Bounds on the lowest ²Σu⁺ and ⁴Σu⁺ levels of three electrons on six charges 3/4 (line, R = 2.5 bohr)

Three electrons move in the continuum around fixed point charges: X(1), X(2), X(3), X(4), X(5) and X(6) lie on a line in that order, with spacing R, where R = 2.5. In atomic units Ĥ = h₁ + h₂ + h₃ + 1/r₁₂ + 1/r₁₃ + 1/r₂₃, with h = −∇²/2 − (3/4)/r_X(1) − (3/4)/r_X(2) − (3/4)/r_X(3) − (3/4)/r_X(4) − (3/4)/r_X(5) − (3/4)/r_X(6). Energies omit the Coulomb energy among the centres, 5·(9/16)/2.5 + 4·(9/16)/5 + 3·(9/16)/7.5 + 2·(9/16)/10 + (9/16)/12.5 = 1.9575. The point group is D∞h, of whose rotations about the z axis only multiples of 45° are used to sort the states. In each of the sectors ²Σu⁺ (transforming like z) and ⁴Σu⁺, the levels are E₀ ≤ E₁ ≤ …, with each multiplet counted once. Enclose E₀.

Bounds are rounded outwards (lower ones and ρ down, upper ones up). Percentage gaps come from the printed numbers.

The simplest bound unites the centres. With the hydrogen-like g_A = −∇²/2 − 4.5/r_A, h = (1/6)g_X(1) + (1/6)g_X(2) + (1/6)g_X(3) + (1/6)g_X(4) + (1/6)g_X(5) + (1/6)g_X(6), so dropping the repulsion and filling each g's shells gives at least −22.78125 for doublets (1s² 2s) and −15.1875 for quartets (1s 2s 2p). The states of h below −0.46 are counted by the eigenvalues above 1 of its Birman–Schwinger kernel. Expanding that in 2310 Sturmians, with a bound on the rest, shows that eigenvalue number 24 is at most 0.986, so there are only 23: 5×σg + 4×σu + 3×πu + 2×πg + δg + δu. Gaussian orbitals |i⟩ approximate those, and 3×σg + 2×σu + πg + πu more allow for correlation. Bounds on their residuals prove h ≥ Σ eᵢ|i⟩⟨i| − 0.46(1 − P), where P projects on all 32. These are the main ones used below, with their radius about the centre of charge, their mean inverse distance from each kind of centre (which shows where they sit) and their e:

orbital | √⟨r²⟩ | ⟨1/r_X(1)⟩ | ⟨1/r_X(2)⟩ | ⟨1/r_X(3)⟩ | e
1σg | 2.49 | 0.18 | 0.34 | 0.61 | −1.3353
1σu | 3.74 | 0.24 | 0.46 | 0.40 | −1.2235
2σg | 4.48 | 0.30 | 0.42 | 0.34 | −1.0984
2σu | 4.91 | 0.35 | 0.30 | 0.39 | −0.9607
1πu | 3.5 | 0.16 | 0.25 | 0.34 | −0.8192
3σg | 5.8 | 0.40 | 0.32 | 0.25 | −0.8011
1πg | 4.7 | 0.19 | 0.26 | 0.26 | −0.7169
4σg | 4.6 | 0.15 | 0.21 | 0.29 | −0.6787
1δg | 4.9 | 0.14 | 0.19 | 0.23 | −0.5699

Without repulsion a configuration has its bare energy, the sum of its e. Bazley's projection restores part of the repulsion: by Cauchy–Schwarz, 1/r₁₂ is at least the operator that is (Q r₁₂ Q)⁻¹ on a set Q of orbital pairs and 0 elsewhere. One use of it is to split Ĥ into pairs, as half the sum of hᵢ + hⱼ + 2/rᵢⱼ. Each term is then above −2.189 (³Σu⁺) as a triplet and −2.191 (¹Σg⁺) as a singlet. That gives (3/4)(−2.189 − 2.191) ≥ −3.285 for doublets, which have on average 3/2 pairs of each kind, and (3/2)(−2.189) ≥ −3.284 for quartets, whose three pairs are all triplets. With the three projected repulsions kept together, a state with an electron outside P is only known to lie above the other two electrons' bound plus that electron's −0.46. That is a ceiling on the bounds, at −2.370 − 0.46 = −2.830 for doublets and −2.356 − 0.46 = −2.816 for quartets. With all pairs in Q, the sectors with the lowest bounds are:

sector | lowest configuration | bare | configurations | E₀ ≥
²Σu⁺ | (1σg)² 1σu | −1.3353 − 1.3353 − 1.2235 = −3.8941 | 873 | −3.110
²Σg⁺ | 1σg (1σu)² | −1.3353 − 1.2235 − 1.2235 = −3.7823 | 877 | −3.073
²Πu | (1σg)² 1πu | −1.3353 − 1.3353 − 0.8192 = −3.4898 | 1084 | ceiling
²Πg | (1σg)² 1πg | −1.3353 − 1.3353 − 0.7169 = −3.3875 | 1079 | ceiling
²Δg | (1σg)² 1δg | −1.3353 − 1.3353 − 0.5699 = −3.2405 | 643 | ceiling
⁴Σu⁺ | 1σg 1σu 2σg | −1.3353 − 1.2235 − 1.0984 = −3.6572 | 367 | −3.048
⁴Σg⁺ | 1σg 1σu 2σu | −1.3353 − 1.2235 − 0.9607 = −3.5195 | 347 | −2.896
⁴Πg | 1σg 1σu 1πu | −1.3353 − 1.2235 − 0.8192 = −3.3780 | 508 | ceiling
⁴Πu | 1σg 1σu 1πg | −1.3353 − 1.2235 − 0.7169 = −3.2757 | 500 | ceiling
⁴Δu | 1σg 1σu 1δg | −1.3353 − 1.2235 − 0.5699 = −3.1287 | 291 | ceiling

The next bare energies in ²Σu⁺ are 1σg 1σu 2σg at −3.6572, (1σg)² 2σu at −3.6313 and 1σu (2σg)² at −3.4203. The next bare energies in ⁴Σu⁺ are 1σg 2σg 2σu at −3.3944, 1σg 1σu 3σg at −3.3599 and 1σg 1σu 4σg at −3.2375. With Q limited to pairs of the lowest orbitals (79 s in all), the ceiling and the first two levels' bounds are:

orbitals | ²Σu⁺ ceiling | E₀ ≥ | E₁ ≥ | ⁴Σu⁺ ceiling | E₀ ≥ | E₁ ≥
2 | −2.894 | −3.460 | −3.421 | −2.894 | −3.460 | −3.395
3 | −2.834 | −3.334 | −3.188 | −2.819 | −3.188 | −3.160
4 | −2.834 | −3.158 | −3.122 | −2.817 | −3.158 | −3.056
7 | −2.833 | −3.120 | −3.062 | −2.817 | −3.054 | −3.036
11 | −2.831 | −3.116 | −2.958 | −2.816 | −3.052 | −2.855
23 | −2.831 | −3.114 | −2.931 | −2.816 | −3.050 | ceiling
26 | −2.830 | −3.112 | −2.928 | −2.816 | −3.049 | ceiling
32 | −2.830 | −3.110 | −2.926 | −2.816 | −3.048 | ceiling

For a normalized ψ of K symmetrized correlated Gaussians, λ = ⟨Ĥ⟩ is an upper bound and r = (Ĥ − λ)ψ is the residual. If λ < ρ ≤ E₁, then (Ĥ − E₀)(Ĥ − ρ) ≥ 0, which gives Temple's E₀ ≥ λ − ‖r‖²/(ρ − λ). Even with half its kinetic energy, h is certified to stay above −1.94. So with T the electrons' kinetic energy and any s > 0, Ĥ + c ≥ (T + s)/2 for c = 5.82 + s/2. Dividing the product by Ĥ + c discounts the residual's short wavelengths, and gives the weighted bound E₀ ≥ λ − μ(ρ + c)/(ρ − λ) for a certified μ ≥ 2⟨r|(T + s)⁻¹|r⟩. Both norms are rounded up far enough to cover the rounding of λ.

²Σu⁺ has ρ = −2.926, s = 1 and c = 6.32:

K | λ | ‖r‖² | μ | Temple's bound | weighted bound | seconds
2 | −2.950 | 0.432 | 0.152 | −21.0 | −24.446 | 0.3
4 | −3.003 | 0.422 | 0.117 | −8.49 | −8.161 | 0.6
8 | −3.047 | 0.355 | 0.0690 | −5.99 | −4.983 | 1.4
16 | −3.074 | 0.290 | 0.0382 | −5.04 | −3.951 | 3.7
32 | −3.089 | 0.226 | 0.0200 | −4.48 | −3.506 | 10
64 | −3.096 | 0.146 | 0.00779 | −3.955 | −3.252 | 38
128 | −3.0991 | 0.0945 | 0.00264 | −3.646 | −3.1509 | 130

In the last row ρ − λ = 0.1731, so the weighted bound subtracts 0.00264·3.394/0.1731 ≤ 0.0518.

⁴Σu⁺ has ρ = −2.816, s = 1 and c = 6.32:

K | λ | ‖r‖² | μ | Temple's bound | weighted bound | seconds
2 | −2.935 | 0.427 | 0.123 | −6.53 | −6.557 | 0.3
4 | −2.991 | 0.395 | 0.0673 | −5.25 | −4.339 | 0.6
8 | −3.014 | 0.295 | 0.0391 | −4.51 | −3.706 | 1.3
16 | −3.030 | 0.252 | 0.0203 | −4.21 | −3.363 | 3.1
32 | −3.0381 | 0.167 | 0.00772 | −3.791 | −3.1599 | 9.6
64 | −3.0411 | 0.0985 | 0.00257 | −3.479 | −3.0812 | 35
128 | −3.0421 | 0.0536 | 0.000761 | −3.280 | −3.0539 | 130

In the last row ρ − λ = 0.2261, so the weighted bound subtracts 0.000761·3.504/0.2261 ≤ 0.0118.

Here are the lower bounds together. In brackets is each one's gap to the best upper bound, relative to the ionization energy (the ion's ground energy, from a separate trial function, less this level's upper bound: −2.367 + 3.099 = 0.732 for ²Σu⁺) and the mean electron repulsion (0.559 for ⁴Σu⁺).

method | ²Σu⁺ | ⁴Σu⁺
united centres | −22.782 (2689%) | −15.188 (2173%)
bare | −3.8941 (109%) | −3.6572 (110%)
pairs | −3.285 (25%) | −3.284 (43%)
Bazley, 32 orbitals | −3.110 (1.5%) | −3.048 (1.1%)
Temple | −3.646 (75%) | −3.280 (43%)
weighted | −3.1509 (7.1%) | −3.0539 (2.1%)
E₀ ∈ | [−3.110, −3.0991] | [−3.048, −3.0421]

⁴Σu⁺ − ²Σu⁺ is in [0.0511, 0.0679], and the first row whose bound on ⁴Σu⁺ proves that order is "Bazley, 32 orbitals". Adding 1.9575 for the centres puts ²Σu⁺ below −1.141, at least 0.297 below separated centres with one 1s electron on a charge 3/4, one 1s electron on another charge 3/4 and one 1s electron on another charge 3/4 (−9/32 − 9/32 − 9/32 = −0.84375), which is not the only way to break up. Adding 1.9575 for the centres puts ⁴Σu⁺ below −1.084, at least 0.240 below separated centres with one 1s electron on a charge 3/4, one 1s electron on another charge 3/4 and one 1s electron on another charge 3/4. The lowest doublet is ²Σu⁺, as the same methods give ²Σg⁺ ≥ −3.073 and at least −2.830 in every other sector. The lowest quartet is ⁴Σu⁺, as the same methods give ⁴Σg⁺ ≥ −2.896 and at least −2.816 in every other sector. The last trial functions have these means, which are not bounds (Σ runs over the electrons or their pairs, and equivalent centres are averaged):

state | kinetic energy | r₁₂ | Σ1/rᵢⱼ | Σ1/r_X(1) | Σ1/r_X(2) | Σ1/r_X(3)
²Σu⁺ | 1.012 | 6.00 | 0.637 | 0.776 | 1.174 | 1.214
⁴Σu⁺ | 1.142 | 6.49 | 0.559 | 0.846 | 1.142 | 1.174